Ising model on the flattened diamond lattice, with J₁, J₂, W and h

The infinite flattened diamond lattice has sites (0,0,0), (1,1,1), repeated with periods (0,0,4), (2,0,2) and (0,2,2), with metric R² = 7x² + 7y² + z². Each site has a spin σ = ±1, and H = Σ J σᵢσⱼ + Σ W σᵢσⱼσₖ − Σ h σᵢ, counting each pair once, with couplings labelled by symmetry class. W acts on every image of the triangle (0,0,0), (1,1,1), (0,0,4) (4 per site).

class | R² | example | pairs per site
1 | 15 | (0,0,0) to (1,1,1) | 2
2 | 16 | (0,0,0) to (0,0,4) | 1

Bound the ground-state energy per site, E₀, for (J₁, J₂, W, h) = (3, 1, −1, 1), (4, 1, −1, 9) and (−3, 2, 1, 2).

With spatial averages M = ⟨σ⟩, C = ⟨σᵢσⱼ⟩ and T = ⟨σᵢσⱼσₖ⟩, the energy per site is E = 2J₁C₁ + J₂C₂ + 4WT − hM. An inequality that holds in every state of a small cluster can be averaged over all the cluster's symmetry images. That makes it a linear constraint on these moments in any configuration, periodic or not. Below, a, b, c, … are the values on a cluster's sites, in order, and brackets give the classes of their pairs. Each step adds a constraint that the last optimum violates, and minimizes E again. The steps were picked from a wider search, with the final certificate known.

For (3, 1, −1, 1), E = −M + 6C₁ + C₂ − 4T. Term by term, E ≥ −12 at the moments (M, C₁, C₂, T) = (1, −1, −1, 1).
On the pair a (0,0,0), b (1,1,1) [in class 1], L₁ = ⟨(1−a)(1−b)⟩ = 1 − 2M + C₁ ≥ 0. It was −2 at the last optimum; now linear programming gives E ≥ −11 at (0, −1, −1, 1).
On the triangle a (0,0,0), b (1,1,1), c (0,0,4) [ab in class 1; abc in T], ⟨(1−a)(1−b)(1−c) + (1+a)(1+b)(1−c)⟩ = 2 − 2M + 2C₁ − 2T, so L₂ = 1 − M + C₁ − T ≥ 0. It was −1; now E ≥ −10 at (−1, −1, −1, 1).
On the sites of L₁, L₃ = ⟨(1+a)(1+b)⟩ = 1 + 2M + C₁ ≥ 0. It was −2; now E ≥ −7 at (0, −1, −1, 0).
On the tetrahedron a (0,0,0), b (1,1,1), c (2,0,2), d (0,0,4), add these lines, whose means follow the arrows:
  −(a + b + d) → −3M
  2(ab + bc) → 4C₁
  ad → C₂
  ac − cd → 0, in a further class 4, with R² = 32
  −abd → −T
Over 2⁴ states the least sum is −3, so L₄ = 3 − 3M + 4C₁ + C₂ − T ≥ 0. It was −2; now E ≥ −27/4 at (−1/4, −1/2, −1, 3/4).
On (0,0,0), (0,0,4) [in class 2], L₅ = ⟨(1+a)(1+b)⟩ = 1 + 2M + C₂ ≥ 0. It was −1/2; now E ≥ −32/5 at (−1/5, −3/5, −3/5, 3/5).
The certificate is E + 32/5 = (37/10)L₂ + (11/10)L₃ + (3/10)L₄ + (7/10)L₅, in which no term is negative. From above, a search of periodic cells suggests σ = +1 only where z ≡ 0, 2 mod 5 (10-site cell). Per cell 16 of 20 and 8 of 10 pairs are antiparallel, which matches the optimum, so E₀ = −32/5.
Relative to the ordering energy (a uniformly random configuration’s energy minus this one’s), 32/5, the gap went 88%, 72%, 56%, 9.4%, 5.5%, 0, and dropping one constraint reopens it to 22% (L₂), 25% (L₃), 9.4% (L₄) or 5.5% (L₅). The simpler choice of σ = −1 only where x ≡ 1 mod 2 (2-site cell) has moments (0, −1, 1, 0), so the certificate's nonzero term is L₅ = 2, and it lies (7/10)·2 = 7/5 above the lower bound.

For (4, 1, −1, 9), E = −9M + 8C₁ + C₂ − 4T. With L₁ to L₅, E ≥ −15/2 at (1/2, 0, −1, 1/2).
On the sites of L₅, L₆ = ⟨(1−a)(1−b)⟩ = 1 − 2M + C₂ ≥ 0. It was −1; now E ≥ −22/3 at (1/3, −1/3, −1/3, 1/3).
The certificate is E + 22/3 = (3/2)L₁ + (19/6)L₂ + (5/6)L₄ + (1/6)L₆. Take σ = −1 only where z ≡ 0 mod 3 (6-site cell). Per cell 8 of 12 and 4 of 6 pairs are antiparallel, which matches the optimum, so E₀ = −22/3.
Relative to the ordering energy, 22/3, the gap went 2.3%, 0, and dropping one constraint reopens it to 27% (L₁), 31% (L₂), 23% (L₄) or 2.3% (L₆). For general couplings the multipliers are (4W + h − 2J₂)/2 on L₁, (h − 4J₁ − 2J₂ − 28W)/6 on L₂, (4J₁ + 2J₂ + 4W − h)/6 on L₄ and (4J₂ + h − 4J₁ − 4W)/6 on L₆. Varying h alone, the proof holds for 8 ≤ h ≤ 14. Below 8 the structure is beaten by σ = −1 only where x ≡ 1 mod 2 (2-site cell), with moments (0, −1, 1, 0). Above 14 it is beaten by σ = +1 everywhere, with moments (1, 1, 1, 1).

For (−3, 2, 1, 2), E = −2M − 6C₁ + 2C₂ + 4T. With L₁ to L₆, E ≥ −12 at (0, 1, −1, −1).
On the sites of L₂, ⟨(1−a)(1+b)(1−c) + (1+a)(1−b)(1−c)⟩ = 2 − 2M − 2C₁ + 2T, so L₇ = 1 − M − C₁ + T ≥ 0. It was −1; now E ≥ −8 at (0, 1, −1, 0).
On a (0,0,4), b (1,−1,3), c (2,0,2), d (1,1,1), e (0,0,0) [ab, bc, cd, de in class 1; ea in 2], one of a = b, b = c, c = d, d = e, e ≠ a must fail. Their failure rates obey 4(1 − C₁)/2 + (1 + C₂)/2 ≥ 1, or L₈ = 3 − 4C₁ + C₂ ≥ 0. It was −2; now E ≥ −7 at (0, 1/2, −1, −1/2).
On (0,0,0), (1,1,1), (0,0,4) [ac in class 2; abc in T], ⟨(1−a)(1+b)(1−c) + (1+a)(1+b)(1+c)⟩ = 2 + 2M + 2C₂ + 2T, so L₉ = 1 + M + C₂ + T ≥ 0. It was −1/2; now E ≥ −58/9 at (1/9, 5/9, −7/9, −1/3).
On a (0,0,0), b (1,1,1), c (2,0,2), d (0,0,4), e (1,1,5), add:
  −(a + e) → −2M
  −de − 3ab − 4bc → −8C₁
  ad + be → 2C₂
  2ac − 2cd → 0, in class 4
  abd + bde → 2T
Over 2⁵ states the least sum is −6, so L₁₀ = 3 − M − 4C₁ + C₂ + T ≥ 0. It was −4/9; now E ≥ −6 at (1/7, 3/7, −5/7, −3/7).
The certificate is E + 6 = 2L₇ + L₉ + L₁₀. Take σ = −1 everywhere. Per cell 0 of 4 and 0 of 2 pairs are antiparallel, and the moments are (−1, 1, 1, −1), so E₀ = −6.
Relative to the ordering energy, 6, the gap went 100%, 33%, 17%, 7.4%, 0, and dropping one constraint reopens it to 22% (L₇), 11% (L₉) or 7.4% (L₁₀).

The searches whose results were kept took 0.8 s.